⁶⁸Se in the p3/2–f5/2–p1/2 shell model with pairing and quadrupole forces

⁶⁸Se is modelled as six protons and six neutrons outside an inert ⁵⁶Ni core, in the finite basis of the orbits 1p3/2, 0f5/2 and 1p1/2 at ε = 0, 0.8 and 1.1 MeV. They interact only through isovector pairing of time-reversed states, with G = 0.2 MeV (so that a J = 0 pair in one orbit gains (j + ½)G), and the force −0.05 MeV·(r₁r₂/b²)² P₂(cos θ₁₂) between distinct nucleons, for oscillator orbitals of length b. Bound the ground-state energy E, the lowest of 93,710 levels.

Bounds are rounded outwards (lower ones down, upper ones up). Gaps come from the printed numbers, and each set of other percentages is rounded to sum to 100%, counting any unlisted rest.

Diagonal elements of the interaction V, in MeV:
p3/2–p3/2, J = 0…3: −0.60, −0.04, 0.12, −0.04
p3/2–f5/2, J = 1…4: −0.17, 0.05, 0.10, −0.07 (T = 0) and −0.15, −0.004, 0.15, −0.04 (T = 1)
p3/2–p1/2, J = 1, 2: −0.20, −0.04 (T = 0) and 0.20, 0.04 (T = 1)
f5/2–f5/2, J = 0…5: −0.83, −0.15, −0.02, 0.10, 0.12, −0.08
f5/2–p1/2, J = 2, 3: 0.03, −0.14 (T = 0) and −0.03, 0.14 (T = 1)
p1/2–p1/2, J = 0, 1: −0.20, 0
Between J = 0 pairs in p3/2, f5/2, p1/2, V ≈ [−0.60, −0.54, −0.57; −0.54, −0.83, −0.59; −0.57, −0.59, −0.20].

Average over all determinants of protons (p3/2)⁴ (f5/2)², neutrons (p3/2)⁴ (f5/2)². Pair counts times means of the unrounded V, isospin 0 then 1, are 10·(−0.041) + 18·0.001 for p3/2–p3/2, 8·(−0.010) + 24·0.010 for p3/2–f5/2 and (7/3)·(−0.033) + (11/3)·0.006 for f5/2–f5/2. With Σε = 3.2, this centroid gives E ≤ 2.92.

H is the sum over 66 pairs of V + (ε₁ + ε₂)/11, whose lowest eigenvalues, with their (J, T), are at least −1.604 (0, 1), −0.410 (1, 0), −0.345 (1, 0), −0.273 (2, 0) and −0.255 (2, 1). So E ≥ 66·(−1.604) ≥ −105.87. By Yang's bound one pair state holds at most 12·14/(2·24) = 7/2 pairs, so filling the multiplets gives E ≥ (21/2)·(−1.604) + (21/2)·(−0.410) + (21/2)·(−0.345) + (35/2)·(−0.273) + 17·(−0.255) ≥ −33.89.

Minimizing ⟨H⟩ over two-body density matrices that obey necessary conditions gives a lower bound. Coupled to good angular momentum, the matrix has 63 entries. D, Q and G require ⟨O†O⟩ ≥ 0 for O = aa, a†a† and a†a, and T1 and T2 require ⟨O†O + OO†⟩ ≥ 0 for a†a†a† and a†a†a, in blocks labelled by the rank and isospin of O. Where a row's optimum clearly violates a block not yet imposed, one is named.
conditions | blocks, largest size | E ≥ | gap | violated eigenvalue | time
D | 10, 5 | −105.81 | 2269% | G(1, 0): −6.2 | 20 ms
DQ | 20, 5 | −105.09 | 2253% | G(1, 0): −5.0 | 40 ms
DG | 22, 8 | −6.24 | 99.6% | Q(2, 1): −0.047 | 70 ms
DQG | 32, 8 | −5.93 | 93% | T1(1/2, 1/2): −0.42 | 80 ms
+T1 | 45, 22 | −3.69 | 44% | T2(5/2, 1/2): −0.11 | 0.2 s
+T2 | 60, 66 | −2.30 | 14% | – | 0.9 s
From above, Hartree–Fock (0.1 s) gives 0.57 and diagonalization (93,710 states, 7 s) gives −1.67. So −2.30 ≤ E ≤ −1.67 MeV, with the lower bound from the +T2 row, whose own certificate isn't printed. Gaps to that upper bound are shares of 4.59 MeV, the trial state's gain below the centroid.

In the trial state, the DQG certificate's squares make up its gap of 4.26 MeV (G 55%, Q 35%, D 10%). Of its 12 G blocks, these matter most. Listed, from unrounded values, are the lowest eigenvalue at the DQ optimum, the MeV lost if the block is dropped, its squares' value in the trial state, and the main transitions in its leading square (where that is well determined).
block | eigenvalue | loss | value | transitions
(1, 0) | −5.00 | 2.9 | 0.21 | 40% p3/2→p3/2, 33% f5/2→f5/2, 19% f5/2→p3/2
(0, 1) | 2.33 | 2.0 | 0.04 | 39% f5/2→f5/2, 36% p1/2→p1/2, 25% p3/2→p3/2
(3, 0) | −5.00 | 1.0 | 0.26 | 45% p1/2→f5/2, 36% f5/2→p1/2, 9% f5/2→f5/2
(2, 0) | −5.00 | 0.64 | 0.40 | 27% p1/2→p3/2, 20% p3/2→p1/2, 20% p1/2→f5/2
(1, 1) | −1.33 | 0.56 | 0.46 | 43% f5/2→p3/2, 28% f5/2→f5/2, 16% p1/2→p1/2
(2, 1) | −1.33 | 0.24 | 0.62 | 33% p1/2→p3/2, 27% f5/2→p1/2, 21% f5/2→p3/2
(4, 0) | −5.00 | 0.065 | 0.10 | 67% f5/2→p3/2, 33% p3/2→f5/2
(0, 0) | 6.00 | 0.049 | 0.08 | –

The orbits' occupations (uncertified), and the number of pairs in the fullest J = 0 isotriplet, with I the total spin:
optimum | p3/2 | f5/2 | p1/2 | pairs | ⟨I²⟩
DQ | 4.00 | 6.00 | 2.00 | 66.00 | −690.0
DQG | 4.32 | 5.99 | 1.69 | 4.42 | 0.0
+T1 | 5.56 | 5.44 | 1.01 | 4.29 | 0.0
+T2 | 5.97 | 5.23 | 0.80 | 3.53 | 2.6
Hartree–Fock | 5.95 | 5.37 | 0.67 | 1.90 | 19.4
diagonalization | 6.08 | 5.04 | 0.87 | 3.58 | 0.0

With ⟨H⟩ ≤ −1.67 added, the last rung proves that the lowest state has, on average, 4.46 to 7.34 nucleons in p3/2, 3.68 to 6.85 in f5/2 and 0.16 to 1.98 in p1/2. So p3/2 holds at least 0.66 fewer than the 8 of simple filling.